A bulk donor with Rashba coupling, in a Zeeman field

In effective atomic units, H = ½p² + (σ_xp_y − σ_yp_x) − 0.05σ_z − 1/r, with Pauli matrices σ. Enclose E, the lowest level with J_z = L_z + σ_z/2 = 1/2 and even parity in z, in the 3D continuum.

Bounds, including intermediate ones, are rounded outwards (lower ones down, upper ones up), and each ε up to which W ≥ 0 is proved is rounded down. Gaps and percentages come from the printed numbers.

Without the attraction, H₀ has the lowest band ½p² − √(p_y² + p_x² + 0.05²). At its minimum the spin makes an angle with the field whose cosine is 0.05, and the energy is E₀ = −1²/2 − 0.05²/2 = −0.50125.

Absorbing the coupling into a matrix gauge field costs at most (1 + 1)/2, so the diamagnetic inequality gives E ≥ −0.5 − 1 − 0.05 = −1.55. Giving 0.245p² to the attraction puts its lowest level in this sector, n = 1, at −0.5/0.49. Then the band of H₀ − 0.245p² starts at −1²/1.02 − 0.51·0.05²/2 ≥ −0.9811. Together, E ≥ −2.0016. From above, the trial function e^(−λr) with nℓ, m, spin = 1s, 0, ↑ has ⟨H⟩ = 0.5λ² − λ − 0.05, and λ = 1 gives E ≤ −0.55.

To prove E ≥ ε, show that H − ε has no negative eigenvalue. For a share t of the kinetic energy, write H − ε = [t(p² + λ²)/2 − 1/r] + W. The bracket is diagonal in the Sturmians, which are Coulomb functions with the common exponent λ and ⟨1/r⟩ = 1. Its entries are tλn − 1, with n = radial nodes + ℓ + 1, so only the first few are negative. If W ≥ 0, then W ≥ WP(PWP)⁻¹PW for any projector P (Aronszajn), and with P on a few Sturmians that leaves a finite matrix. For one function φ, with w = ⟨s, Wφ⟩ on each Sturmian s, the determinant changes sign, so that one negative eigenvalue is lifted, if ⟨φ, Wφ⟩ + Σw²/(tλn − 1) < 0. Sturmians left out of a table have w = 0.

Take t = 0.4, λ = 1.8 and ε = −1.49. Then the band of H₀ − 0.2p² starts at −1²/1.2 − 0.6·0.05²/2 ≥ −0.83409. That is at least ε + tλ²/2 = −0.842, so W ≥ 0. For the single Sturmian φ with nℓ, m, spin = 1s, 0, ↑,
  Wφ = [1.08/r − 0.13 + (σ_xp_y − σ_yp_x) − 0.05σ_z]φ.
The table has each operator's element between s and φ at λ = 1. By scaling, w is their sum with the weights −0.13/1.8 ≈ −0.072222, 1 and −0.05/1.8 ≈ −0.027778, plus 1.08 for s = φ.
s (nℓ, m, spin) | overlap | σ_xp_y − σ_yp_x | σ_z | w | tλn − 1 | w²/(tλn − 1)
1s, 0, ↑ | 1 | 0 | 1 | 0.9800 | −0.28 | −3.430
2s, 0, ↑ | −√2/2 | 0 | −√2/2 | 0.07071 | 0.44 | 0.01136
2p, 1, ↓ | 0 | −1 | 0 | −1.000 | 0.44 | 2.273
The last column and ⟨φ, Wφ⟩ = 0.9800 add up to −0.17 < 0. That lifts the bracket's only negative entry, so E ≥ −1.49.

A mixture φ = Σ c·s does better, at t = 0.38, λ = 1.5 and ε = −1.265. Then the band of H₀ − 0.19p² starts at −1²/1.24 − 0.62·0.05²/2 ≥ −0.80723. That covers ε + tλ²/2 = −0.8375. With ⟨X⟩ for ⟨s, Xφ⟩ at λ = 1.5,
  w = ⟨s, Wφ⟩ = 0.93·n·c + 0.14⟨1⟩ + ⟨σ_xp_y − σ_yp_x⟩ − 0.05⟨σ_z⟩.
s (nℓ, m, spin) | c | ⟨1⟩ | ⟨σ_xp_y − σ_yp_x⟩ | ⟨σ_z⟩ | w | tλn − 1 | w²/(tλn − 1)
1s, 0, ↑ | 15 | 10.00 | −7.000 | 10.00 | 7.850 | −0.43 | −143.3
2s, 0, ↑ | 0 | −6.255 | 0 | −6.255 | −0.5630 | 0.14 | 2.264
2p, 1, ↓ | 7 | 9.3333 | −16.394 | −9.3333 | −1.601 | 0.14 | 18.31
3s, 0, ↑ | −1 | −2.000 | 4.041 | −2.000 | 1.071 | 0.71 | 1.616
3p, 1, ↓ | 0 | −4.667 | 0 | 4.667 | −0.8867 | 0.71 | 1.107
3d, 0, ↑ | 1 | 2.000 | −5.715 | 2.000 | −2.745 | 0.71 | 10.61
4s, 0, ↑ | 0 | 1.155 | 0 | 1.155 | 0.1040 | 1.28 | 0.0085
4p, 1, ↓ | 0 | 0 | 2.084 | 0 | 2.084 | 1.28 | 3.393
4d, 0, ↑ | 0 | −0.8165 | 0 | −0.8165 | −0.07349 | 1.28 | 0.0042
4f, 1, ↓ | 0 | 0 | −1.897 | 0 | −1.897 | 1.28 | 2.811
Here Σ cw = 102.7 and the last column sums to −103.2. Their total is negative, so E ≥ −1.265.

Now P takes all Sturmians with n ≤ N. The upper bound is Rayleigh–Ritz's in the same shells, with its own λ, and both are checked in interval arithmetic.
N | functions | λ | t | lower | upper | gap/binding | seconds, given λ
1 | 1 | 1.7 | 0.42 | −1.48 | −0.55 | 1.3 | 0.009
2 | 3 | 1.6 | 0.38 | −1.298 | −1.142 | 0.21 | 0.009
3 | 6 | 1.6 | 0.36 | −1.251 | −1.214 | 0.050 | 0.009
5 | 15 | 1.6 | 0.357 | −1.23745 | −1.23625 | 0.0016 | 0.01
7 | 28 | 1.6 | 0.357 | −1.237051 | −1.237018 | 4.5e-5 | 0.01
10 | 55 | 1.6 | 0.35 | −1.23704060 | −1.23704047 | 1.8e-7 | 0.01
The binding energy obeys 0.73579047 ≤ E₀ − E ≤ 0.73579060, and relative gaps use its lower end. The earlier lower bounds fall short of the best upper one by 43% (diamagnetic inequality), 104% (shared kinetic energy), 34% (one-function projection) and 3.8% (mixture).

Perturbation theory from −1/2 adds −0.05 at first order, and −1 (ℓ = 1) at second order. Its total, −1.550, is below the best lower bound by 43% of the binding energy.

Keeping only the lowest angular momenta, at N = 7 and the same λ, with t searched afresh:
max ℓ | its weight in ψ at N = 10 (uncertified) | lower | upper
0 | 0.6019 | −1.48 | −0.54
1 | 0.3421 | −1.288 | −1.171
2 | 0.0447 | −1.248 | −1.222
3 | 0.0097 | −1.2386 | −1.2349
4 | 0.0014 | −1.23729 | −1.23664

At N = 7 and λ = 1.6, a small t leaves more Sturmians with tλn < 1, and a large t makes W ≥ 0 fail sooner:
t | 1/(tλ) | W ≥ 0 is proved up to ε = | lower
0.04 | 15.6 | −0.5733 | none found
0.09 | 6.94 | −0.6658 | −1.2383
0.2 | 3.13 | −0.8820 | −1.237114
0.357 | 1.75 | −1.2354 | −1.237051
0.67 | 0.933 | −2.3732 | −2.38

The best Ritz function's moments (uncertified), with the first trial's in brackets, are ⟨1/r⟩ ≈ 1.21 (1.00), ⟨r⟩ ≈ 1.20 (1.50), ⟨σ_xp_y − σ_yp_x⟩ ≈ −1.24 (0) and ⟨σ_z⟩ ≈ 0.296 (1.00).

Other levels, bounded the same way:
sector | level | lower | upper | level − E ≥ | ≤
J_z = −1/2, even in z | 1 | −1.21161 | −1.21156 | 0.02543 | 0.02549
J_z = 3/2, even in z | 1 | −0.85761 | −0.85760 | 0.37943 | 0.37945
J_z = −3/2, even in z | 1 | −0.85076 | −0.85075 | 0.38628 | 0.38630

Varying the Zeeman field:
Zeeman field | E₀ | binding at least | at most
0 | −0.5 | 0.72324 | 0.72329
0.025 | −0.5003 | 0.72956 | 0.72960
0.05 | −0.50125 | 0.73579 | 0.73580
0.1 | −0.505 | 0.74782 | 0.74785
0.2 | −0.52 | 0.77022 | 0.77025